A waveguide of width 4 with one bulge

x | 0 | 4 | 6 | 12 | 18
ceiling | 4 | 5 | 8 | 7 | 4
floor | 0 | 0 | 0 | 0 | 0

Two hard walls run straight between these heights, and level beyond them. Bound the eigenvalues λₙ of −∇² below the continuum.

Bounds are rounded outwards (lower ones down, upper ones up), and all levels with the potential V are rounded down. Gaps and percentages come from the printed numbers.

The continuum's edge is π²/16 = 0.6168503. A cross-section of width w costs at least V = π²/w², so the lowest level of −f″ + Vf is a lower bound. Trial states f(x) times the local transverse ground state instead see W = V + (π²(a² + ab + b²)/3 + (a − b)²/4)/w², where a and b are the floor's and ceiling's slopes. So every level of −f″ + Wf is an upper bound (Born–Huang).

x | w | a, b | Ww²
0 to 4 | 4 to 5 | 0, 1/4 | 49π²/48 + 1/64 = 10.09
4 to 6 | 5 to 8 | 0, 3/2 | 7π²/4 + 9/16 = 17.83
6 to 12 | 8 to 7 | 0, −1/6 | 109π²/108 + 1/144 = 9.968
12 to 18 | 7 to 4 | 0, −1/2 | 13π²/12 + 1/16 = 10.75

At the energy edge − κ², the solution that decays on the left starts with f′/f = κ. By Sturm, a level lies lower exactly if f has a node or ends with f′/f < −κ. In unit steps, integrate with each step's least V at κ = 0.63, and with its largest W at κ = 0.59. The integration carries unrounded values.

to x | w there | least V | f′/f | largest W | f′/f
1 | 17/4 | 0.546 | 0.589 | 0.631 | 0.598
2 | 9/2 | 0.487 | 0.542 | 0.559 | 0.558
3 | 19/4 | 0.437 | 0.495 | 0.498 | 0.508
4 | 5 | 0.395 | 0.450 | 0.447 | 0.457
5 | 13/2 | 0.234 | 0.320 | 0.713 | 0.604
6 | 8 | 0.154 | 0.190 | 0.422 | 0.476
7 | 47/6 | 0.154 | 0.103 | 0.162 | 0.245
8 | 23/3 | 0.161 | 0.039 | 0.170 | 0.114
9 | 15/2 | 0.168 | −0.014 | 0.177 | 0.017
10 | 22/3 | 0.175 | −0.060 | 0.185 | −0.067
11 | 43/6 | 0.184 | −0.103 | 0.194 | −0.155
12 | 7 | 0.192 | −0.146 | 0.203 | −0.263
13 | 13/2 | 0.201 | −0.193 | 0.255 | −0.377
14 | 6 | 0.234 | −0.222 | 0.299 | −0.554
15 | 11/2 | 0.274 | −0.216 | 0.356 | −1.018
16 | 5 | 0.326 | −0.142 | 0.430 | −26.2
17 | 9/2 | 0.395 | 0.026 | 0.531 | node
18 | 4 | 0.487 | 0.266 | 0.672 | –

The first ends above −0.63 with no node, so no level is below 0.2199. The second has a node, so λ₁ ≤ 0.2688. These and finer steps give these levels, where with V only the first is a bound:

step | levels with V | with W
1 | 0.2233, 0.3550, 0.5094, 0.61557 | 0.2646, 0.4513, 0.6059
1/4 | 0.2307, 0.3709, 0.5285 | 0.2546, 0.4269, 0.5827
1/32 | 0.2331, 0.3760, 0.5344 | 0.2520, 0.4205, 0.5755

Cutting off a lead 1.5 widths down with a Robin wall of coefficient κ leaves a tail that costs at least its threshold minus κ². So λₙ is at least the smaller of that and the cut region's n-th level, which finite elements bound by Lehmann–Goerisch. The same functions, with tails that decay at the rate κ, give upper bounds. Binding is the edge minus the upper bound.

n | κ | lower | upper | binding/edge | gap/binding
1 | 0.6086 | 0.246373 | 0.246375 | 60.1% | 0.00054%
2 | 0.4608 | 0.404400 | 0.404402 | 34.4% | 0.00094%
3 | 0.2596 | 0.549438 | 0.549440 | 10.9% | 0.0030%

Neumann cuts at x = 0 and 18 leave level 4 at or above 0.6372, so exactly three levels lie below the edge. Of the binding energies of the first three, in steps of 1/32, V gives 104%, 113% and 122%, and W gives 98%, 92% and 61%.